Casimir bounds for a Heisenberg magnet on the infinite diamond-decorated square lattice

Site i has spin sᵢ and spin vector Sᵢ (ħ = 1), for which its name also stands. Letters name the sites of a cell, subscripts give the cell's coordinates, and H is the sum of h over all translations. Enclose the ground-state energy per cell, e₀, for
  (a) h = 2a₀₀·b₀₀ + 2a₀₀·c₀₀ + 2a₁₀·b₀₀ + 2a₁₀·c₀₀ + 2a₀₀·d₀₀ + 2a₀₀·f₀₀ + 2a₀₁·d₀₀ + 2a₀₁·f₀₀ + 3b₀₀·c₀₀ + 3d₀₀·f₀₀, with all spins 1/2
  (b) h = 3a₀₀·b₀₀ + 3a₀₀·c₀₀ + 3a₁₀·b₀₀ + 3a₁₀·c₀₀ + 3a₀₀·d₀₀ + 3a₀₀·f₀₀ + 3a₀₁·d₀₀ + 3a₀₁·f₀₀ + b₀₀·c₀₀ + d₀₀·f₀₀, with all spins 3/2

(a) Giving each term its own lowest eigenvalue, e₀ ≥ −33/2. Larger blocks can do better, and the addition of angular momenta solves some of them. Translates of a term count as the same term.

If the spins of two groups of sites add up to p ≥ q, the scalar product of their spin vectors is at least −q(p + 1). Allowing stars (a site with some of its neighbours), write h as the sum of the left sides in
  (1/2)a₁₁·(d₁₀ + f₁₀ + b₀₁ + c₀₁ + b₁₁ + c₁₁ + d₁₁ + f₁₁) ≥ −(1/2)·(1/2)·5 = −5/4
  (3/2)b₀₀·(a₀₀ + c₀₀ + a₁₀) ≥ −(3/2)·(1/2)·(5/2) = −15/8
  (3/2)c₀₀·(a₀₀ + b₀₀ + a₁₀) ≥ −15/8
  (3/2)d₀₀·(a₀₀ + f₀₀ + a₀₁) ≥ −15/8
  (3/2)f₀₀·(a₀₀ + d₀₀ + a₀₁) ≥ −15/8
The shared terms add up: 1/2 + 3/2 = 2 for a₀₁·d₀₀, a₀₁·f₀₀, a₁₀·b₀₀, a₁₀·c₀₀, a₀₀·b₀₀, a₀₀·c₀₀, a₀₀·d₀₀, a₀₀·f₀₀; 3/2 + 3/2 = 3 for b₀₀·c₀₀, d₀₀·f₀₀. So e₀ ≥ −35/4 = −8.75.

Over all pairs of a group with total spin S, Σ Sᵢ·Sⱼ = [S(S+1) − Σ sᵢ(sᵢ+1)]/2. Allowing fully connected groups, write h as the sum of the left sides in
  (1/2)a₁₁·(d₁₀ + f₁₀ + b₀₁ + c₀₁ + b₁₁ + c₁₁ + d₁₁ + f₁₁) ≥ −5/4
  (3/2)[a₀₀·b₀₀ + a₀₀·c₀₀ + b₀₀·c₀₀] ≥ (3/2)(3/4 − 3·(3/4))/2 = −9/8
  (3/2)[a₀₀·d₀₀ + a₀₀·f₀₀ + d₀₀·f₀₀] ≥ −9/8
  (3/2)[b₀₀·c₀₀ + b₀₀·a₁₀ + c₀₀·a₁₀] ≥ −9/8
  (3/2)[d₀₀·f₀₀ + d₀₀·a₀₁ + f₀₀·a₀₁] ≥ −9/8
Here 1/2 + 3/2 = 2 for a₀₁·d₀₀, a₀₁·f₀₀, a₁₀·b₀₀, a₁₀·c₀₀, a₀₀·b₀₀, a₀₀·c₀₀, a₀₀·d₀₀, a₀₀·f₀₀; 3/2 + 3/2 = 3 for b₀₀·c₀₀, d₀₀·f₀₀. So e₀ ≥ −23/4 = −5.75. Allowing bipartite blocks (two groups with every bond between them) gains nothing.

For an upper bound, take the state, repeated under the translations (x, y) with y even, with
  a₀₁ + a₀₂ (spin 1) and d₀₁ + f₀₁ (spin 1) coupled to spin 0, with scalar product −2
  the singlets b₀₀·c₀₀ = b₀₁·c₀₁ = d₀₀·f₀₀ = −3/4
In a group of sites at its largest spin p, Sᵢ acts as sᵢ/p times the group's spin, and an inner bond gives sᵢsⱼ. A bond between separate factors of the state gives ⟨Sᵢᶻ⟩⟨Sⱼᶻ⟩. Two cells give e₀ ≤ [3·(−3/4) + 3·(−3/4) + 2·(−1/2) + 2·(−1/2) + 2·(−1/2) + 2·(−1/2) + 3·(−3/4) + 3·(1/4)]/2 = −5.

Hence −5.75 ≤ e₀ ≤ −5, a gap of 15% of the trial energy's depth below the spectrum's mean (at 0).

(b) Term by term, e₀ ≥ −195/2.

Allowing stars, write h as the sum of the left sides in
  (5/2)a₁₁·(d₁₀ + f₁₀ + b₀₁ + c₀₁ + b₁₁ + c₁₁ + d₁₁ + f₁₁) ≥ −(5/2)·(3/2)·13 = −195/4
  (1/2)b₀₀·(a₀₀ + c₀₀ + a₁₀) ≥ −(1/2)·(3/2)·(11/2) = −33/8
  (1/2)c₀₀·(a₀₀ + b₀₀ + a₁₀) ≥ −33/8
  (1/2)d₀₀·(a₀₀ + f₀₀ + a₀₁) ≥ −33/8
  (1/2)f₀₀·(a₀₀ + d₀₀ + a₀₁) ≥ −33/8
Here 5/2 + 1/2 = 3 for a₀₁·d₀₀, a₀₁·f₀₀, a₁₀·b₀₀, a₁₀·c₀₀, a₀₀·b₀₀, a₀₀·c₀₀, a₀₀·d₀₀, a₀₀·f₀₀; 1/2 + 1/2 = 1 for b₀₀·c₀₀, d₀₀·f₀₀. So e₀ ≥ −261/4 = −65.25.

Allowing fully connected groups, write h as the sum of the left sides in
  (5/2)a₁₁·(d₁₀ + f₁₀ + b₀₁ + c₀₁ + b₁₁ + c₁₁ + d₁₁ + f₁₁) ≥ −195/4
  (1/2)[a₀₀·b₀₀ + a₀₀·c₀₀ + b₀₀·c₀₀] ≥ (1/2)(3/4 − 3·(15/4))/2 = −21/8
  (1/2)[a₀₀·d₀₀ + a₀₀·f₀₀ + d₀₀·f₀₀] ≥ −21/8
  (1/2)[b₀₀·c₀₀ + b₀₀·a₁₀ + c₀₀·a₁₀] ≥ −21/8
  (1/2)[d₀₀·f₀₀ + d₀₀·a₀₁ + f₀₀·a₀₁] ≥ −21/8
Here 5/2 + 1/2 = 3 for a₀₁·d₀₀, a₀₁·f₀₀, a₁₀·b₀₀, a₁₀·c₀₀, a₀₀·b₀₀, a₀₀·c₀₀, a₀₀·d₀₀, a₀₀·f₀₀; 1/2 + 1/2 = 1 for b₀₀·c₀₀, d₀₀·f₀₀. So e₀ ≥ −237/4 = −59.25. Allowing bipartite blocks gains nothing.

For an upper bound, take the state, repeated in every cell, with
  a₀₀ᶻ = −3/2, b₀₀ᶻ = c₀₀ᶻ = d₀₀ᶻ = f₀₀ᶻ = 3/2
This gives ⟨h⟩ = 3·(−3/2)·(3/2) + 3·(−3/2)·(3/2) + 3·(3/2)·(−3/2) + 3·(3/2)·(−3/2) + 3·(−3/2)·(3/2) + 3·(−3/2)·(3/2) + 3·(3/2)·(−3/2) + 3·(3/2)·(−3/2) + (3/2)·(3/2) + (3/2)·(3/2) = −99/2 = −49.5.

Hence −59.25 ≤ e₀ ≤ −49.5, a gap of 20% of the trial energy's depth below the spectrum's mean (at 0).